Particular solutions in a convex quadrilateral

The vertices are A(0, 0), B(5, 0), C(3, 2) and D(0, 1), anticlockwise. Enclose the lowest eigenvalues of the continuum −∇² with hard walls.

Bounds are rounded outwards (lower ones down, upper ones up), and the relative error ε is rounded up.

In polar coordinates about a corner, with θ = 0 on the next side and continuous across the polygon, write [ν] = J_ν(2.08r) sin νθ. If ν is a multiple of 180°/angle, this vanishes on both adjacent sides. The sum u of the terms below solves −∇²u = 2.08²u exactly, and is fitted to be small on the walls. Every fit starts from an accurate finite-element estimate of the level.

corner | angle | terms | r, θ at (2.4, 0.8) | value there
A | 90° | 0.03[2] + 0.03[4] | 2.530, 18.4° | 0.0107
B | 45° | 0.06[4] | 2.720, 27.9° | 0.0217
C | 116.57° | 1.89[1.544] + 0.58[3.088] + 0.78[4.633] | 1.342, 45.0° | 0.9782
D | 108.43° | 0.07[1.660] + 0.02[3.320] | 2.408, 85.2° | −0.0124

side | u at its midpoint, corner by corner | proved bound on its size along the side
AB | 0.0237 − 0.0213 = 0.0024 | 0.016
BC | −0.0049 + 0.0085 = 0.0036 | 0.014
CD | 0.0074 − 0.0052 = 0.0022 | 0.0088
DA | −0.003 + 0.024 = 0.021 | 0.022

On the disc of radius 0.8 about (2.4, 0.8), the angular mean of u is 0.998 J₀(2.08r), whose square integrates to 0.998²π×0.8²(J₀² + J₁²), with J₀ = 0.419 and J₁ = 0.575 at the rim. So ‖u‖ ≥ 1.00. Then ε = (wall maximum)√area/‖u‖ ≤ 0.022√6.5/1.00 ≤ 0.057, and Moler–Payne puts a level between 2.08²/(1 ± ε), in [4.09, 4.59]. It is λ₁, since finite elements prove λ₂ ≥ 6.95. Longer sums, with the wavenumber refitted, give:

terms | relative error ε | lower | upper | time
16 | 0.022 | 4.21 | 4.41 | 0.2 s
24 | 0.00015 | 4.3118 | 4.3132 | 0.2 s
32 | 3.6×10⁻⁶ | 4.312528 | 4.312560 | 0.3 s
40 | 4.6×10⁻⁷ | 4.3125420 | 4.3125461 | 0.3 s

With one corner left out and all 32 terms placed at the others, ε is 0.011 without C (ν = 1.544), 0.0036 without D (ν = 1.660), 1.2×10⁻⁵ without A (ν = 2) and 1.2×10⁻⁵ without B (ν = 4).

Higher levels are enclosed in the same way, and numbered by finite-element bounds on their neighbours.

level | the one before ≤ | the next ≥ | ε, 40 terms | enclosure
2 | 4.32 | 10.0 | 2.2×10⁻⁶ | 7.018002 to 7.018034
3 | 7.02 | 12.8 | 1.3×10⁻⁵ | 10.14127 to 10.14155
4 | 10.2 | 14.7 | 1.5×10⁻⁵ | 13.07500 to 13.07541